Cutting an acyclic C₁₂H₁₄ non-Kekulé diradical into fragments: lower bounds in the Hubbard model

The molecule is C₁₂H₁₄, with the SMILES [CH2]C(C=C)=CC=CC([CH2])=CC=C. Its 12 carbons, numbered in that order, have one π orbital each, and the 11 bonds are 1–2–3–4, 5–6–7–8–9, 10–11–12, 2–5 and 8–10. The Hamiltonian is H = −t Σ hᵢⱼ + U Σ nᵢ↑nᵢ↓, where hᵢⱼ = Σσ (c†ᵢσ cⱼσ + h.c.) hops along a bond. Here t = 1 and U = 8, so energies are in units of t.

We bound E₀, the lowest energy of this finite lattice model with 12 π electrons, using interacting pieces of at most five atoms.

Bounds are rounded outwards (lower ones down, upper ones up). Gaps and percentages come from the printed numbers.

From above, the best determinant found, with Sᶻ = 1, gives −2.703 and a Lanczos vector of spin 1 over 853,776 determinants gives E₀ ≤ −3.606, with a hopping energy of −6.83. For a lower bound, put xᵢ = nᵢ − 1 and qᵢ = xᵢ²/2. Since Σxᵢ = 0, the on-site terms equal 8Σqᵢ. If H is cut into pieces, E₀ is at least the sum of their lowest eigenvalues, each taken over all electron numbers N and spins S (Anderson's bound).

Start with the bonds. Each term is shared equally among those of the 11 pieces that contain it. Like pieces share a row.

piece | how many | N, S | energy ≥
−h₁₂ + 8q₁ + (8/3)q₂ | 2 | 2, 0 | −0.66667
−h₂₃ + (8/3)q₂ + 4q₃ | 4 | 2, 0 | −0.93675
−h₃₄ + 4q₃ + 8q₄ | 2 | 2, 0 | −0.60556
−h₅₆ + 4(q₅ + q₆) | 3 | 2, 0 | −0.82843

So E₀ ≥ −2×0.66667 − 4×0.93675 − 2×0.60556 − 3×0.82843 = −8.77675. The pieces' ground states disagree: ⟨q₃⟩ is 0.042 in {3, 4} but 0.090 in {2, 3} (the trial state has 0.037). Moving a little of a term to the piece where it contributes the higher energy raises the sum.

The next table tunes the shares, then adds a free-electron piece that spans the whole graph (its minimum is −Σ|one-electron levels|), and then lets overlapping pieces trade terms Sᵢ·Sⱼ, xᵢxⱼ and longer hops that cancel in the sum. A piece that lies inside a larger one is dropped.

pieces | how many | atoms in each | equal | tuned | free piece | trades | gap/hopping energy | seconds
bonds | 11 | 2 | −8.777 | −8.558 | −8.302 | −8.302 | 69% | 2.6
stars (an atom and its neighbours) | 8 | 3–4 | −5.137 | −4.128 | −4.128 | −4.030 | 6.2% | 4.0
connected triples | 12 | 3 | −5.539 | −4.618 | −4.618 | −4.533 | 14% | 6.2
connected sets of four | 13 | 4 | −5.362 | −3.959 | −3.959 | −3.837 | 3.4% | 14
bonds with all their neighbours | 7 | 4–5 | −4.855 | −3.846 | −3.846 | −3.771 | 2.4% | 9.1

For the bonds with all their neighbours, the three steps remove 81%, 0% and 6% of the equal shares' gap.

Here is a whole certificate on the bonds with all their neighbours, with the shares from the column “tuned” rounded. A piece's slack is its mean in the trial state less its bound.

piece | copies | N, S | energy ≥ | slack
−0.56h₁₂ − 0.82h₂₃ − 0.35h₂₅ − h₃₄ + 4.3q₁ + 4.93q₂ + 8.02q₃ + 8q₄ − 0.06q₅ | 1 | 5, 1/2 | −0.961 | 0.011
−0.44h₁₂ − 0.18h₂₃ − 0.46h₂₅ − 0.22h₅₆ + 3.7q₁ + 3.15q₂ − 0.02q₃ + 3.9q₅ + 0.08q₆ | 1 | 4, 0 or 6, 0 | −0.440 | 0.033
−0.19h₂₅ − 0.52h₅₆ − 0.33h₆₇ − 0.08q₂ + 3.78q₅ + 4.5q₆ + 0.5q₇ | 1 | 3, 1/2 or 5, 1/2 | −0.378 | 0.048
−0.26h₅₆ − 0.4h₆₇ − 0.13h₇₈ + 0.38q₅ + 3.55q₆ + 2.59q₇ − 0.05q₈ | 1 | 4, 0 | −0.292 | 0.036
−0.27h₆₇ − 0.65h₇₈ − 0.62h₈₉ − 0.38h₈,₁₀ − 0.13q₆ + 4.76q₇ + 5.15q₈ + 4.79q₉ + 0.48q₁₀ | 1 | 5, 1/2 | −0.649 | 0.051
−0.22h₇₈ − 0.38h₈₉ − 0.36h₈,₁₀ − 0.12h₁₀,₁₁ + 0.15q₇ + 3.02q₈ + 3.21q₉ + 2.5q₁₀ − 0.05q₁₁ | 1 | 5, 1/2 | −0.356 | 0.028
−0.26h₈,₁₀ − 0.88h₁₀,₁₁ − h₁₁,₁₂ − 0.12q₈ + 5.02q₁₀ + 8.05q₁₁ + 8q₁₂ | 1 | 4, 0 | −0.776 | 0.038

So E₀ ≥ −0.961 − 0.440 − 0.378 − 0.292 − 0.649 − 0.356 − 0.776 = −3.852. The slacks add up to 0.245, which is this certificate's gap up to rounding, and 21% of that lies in the piece on {6, 7, 8, 9, 10}. The best entry in the table of all the cuts gives −3.771 ≤ E₀ ≤ −3.606.